54 bosons on Haldane's sphere at 2l = 16 with gate-screened repulsion

N = 54 bosons share the 17 orbitals of one Landau level on a sphere, a finite shell with l = 8. That is the value 2l = (1/3) N − 2 of the Read–Rezayi ν = 3 state. With n_m the number of pairs of angular momentum 2l − m (m even), and Haldane's pseudopotentials V_m as coefficients,
H = 0.5486 n₀ + 0.0778 n₂ + 0.0361 n₄ + 0.023 n₆ + 0.0171 n₈ + 0.014 n₁₀ + 0.0123 n₁₂ + 0.0114 n₁₄ + 0.011 n₁₆.
These are the rounded values for 1/r − 1/√(r² + 4) (in units of e²/εℓ) in the n = 0 Landau level, with r the chord in magnetic lengths ℓ and radius √8. There is no neutralizing background. Bound the ground-state energy E.

Bounds are rounded outwards (lower ones down, upper ones up), and the certificate's constant down. Gaps come from the printed numbers.

The 9 numbers n_m ≥ 0 sum to 1431. Spread evenly over the pair states they give 209.48, the mean energy of all 2.5×10¹⁵ states. The occupations 7 0 0 0 0 22 0 0 0 0 0 0 19 0 0 0 6 of the L_z orbitals give E ≤ 151.41. An unrestricted condensate (0.1 s) gives E ≤ 154.70. Gaps to the best upper bound are given as shares of the 58.07 gained below that mean.

Minimizing ⟨H⟩ over mean n_m, under conditions that every state obeys, bounds E from below. The rank-k density multipole has the square G_k = 54 + 2 Σ R_k(m) n_m ≥ 0, where the 6j symbol in R_k(m) = 17(−1)^m{8 8 16−m; 8 8 k} makes it a polynomial in x = (16 − m)(17 − m)/144 − 1: R₁ = x, R₂ = (144 x² + x − 48)/95.
With G₁ alone, the minimum 45.66 has n₄ ≈ 973.17 and n₆ ≈ 457.83, where R₁ ≈ 0.083, −0.236 and G₁ = 0. Dually, with rounded multipliers, every V_m ≥ 0.0326 + 0.0410 R₁, and Σ R_k n_m ≥ −27, so E ≥ 1431·0.0326 − 27·0.0410 ≥ 45.54.
With G₁ and G₂ alone, the minimum 67.30 has n₂ ≈ 576.69, n₄ ≈ 519.69 and n₁₆ ≈ 334.62, where R₂ ≈ −0.182, −0.494, 1.000 and G₁ = G₂ = 0. Dually, again with rounded multipliers, every V_m ≥ 0.0492 + 0.0781 R₁ + 0.0398 R₂, so E ≥ 1431·0.0492 − 27·0.1179 ≥ 67.22.
With G₁, …, G₃ alone, the minimum 112.23 has n₀ ≈ 92.52, n₂ ≈ 651.41, n₈ ≈ 378.56 and n₁₀ ≈ 308.50, where R₃ ≈ 0.491, −0.461, 0.447, 0.189 and G₁ = G₂ = G₃ = 0.
With G₁, …, G₄ alone, the minimum 132.52 has n₀ ≈ 144.43, n₂ ≈ 502.68, n₆ ≈ 262.61, n₈ ≈ 395.02 and n₁₆ ≈ 126.26, where R₄ ≈ 0.304, −0.285, 0.212, −0.277, 1.000 and G₁ = G₂ = G₃ = G₄ = 0.
Each row gives the bound, and the multipole that its minimum violates most, both from unrounded n_m.
conditions | E ≥ | gap | worst multipole | time
G_k, k ≤ 1 | 45.66 | 182% | G₂ = −1295 | <1 ms
G_k, k ≤ 2 | 67.30 | 145% | G₃ = −1297 | <1 ms
G_k, k ≤ 3 | 112.23 | 67% | G₄ = −732 | <1 ms
G_k, k ≤ 4 | 132.52 | 33% | G₅ = −346 | <1 ms
G_k, k ≤ 5 | 135.54 | 27% | all ≥ 0 | 2 ms
Onsager's choice, subtracting the potential's own multipole expansion, gives 127.30 (gap 42%).

A rounded certificate for the full linear program subtracts
0.1074 G₁ + 0.1076 G₂ + 0.0758 G₃ + 0.0361 G₄ + 0.0089 G₅
from H, leaving the constant −18.133200 and pair energies ≥ 0.107270. So E ≥ 1431·0.107270 − 18.133200 ≥ 135.37. The best trial state's excess of 16.04 over that sits, by unrounded values, in G₂ (29%), G₁ (24%), G₃ (19%), G₄ (12%), n₄ (10%) and G₅ (5%), with the other 1% in smaller terms. The unrounded certificate, which isn't printed, proves the stronger 135.54.

In all, 135.54 ≤ E ≤ 151.41, with the lower bound from the unrounded certificate.

The mean n_m at each optimum, and the structure factor from all the unrounded n_m (uncertified):
m | x | spread evenly | linear program | best trial
0 | 0.89 | 308.65 | 152.68 | 188.15
2 | 0.46 | 271.24 | 469.40 | 388.77
4 | 0.08 | 233.82 | 0 | 161.54
6 | −0.24 | 196.41 | 448.97 | 233.92
8 | −0.50 | 159.00 | 105.82 | 208.00
10 | −0.71 | 121.59 | 0 | 94.49
12 | −0.86 | 84.18 | 252.92 | 81.02
14 | −0.96 | 46.76 | 1.20 | 70.18
16 | −1.00 | 9.35 | 0 | 4.94
G_k/54 for k = 1, …, 12, linear program: 0, 0, 0, 0, 0, 3.39, 16.60, 3.55, 0.24, 2.32, 0.86, 9.99.
Best trial: 0.66, 0.79, 0.74, 1.00, 1.65, 6.40, 6.77, 4.26, 4.58, 2.78, 3.52, 3.76.

Adding ⟨H⟩ ≤ 151.41 and extremizing each quantity proves that every ground state has 152.68 ≤ ⟨n₀⟩ ≤ 197.36, 230.10 ≤ ⟨n₂⟩ ≤ 500.34, ⟨G₇⟩ ≤ 909.05 and G₁ ≤ 147.8. As L(L + 1) = 72 G₁, its angular momentum is L ≤ 102, out of a possible 432.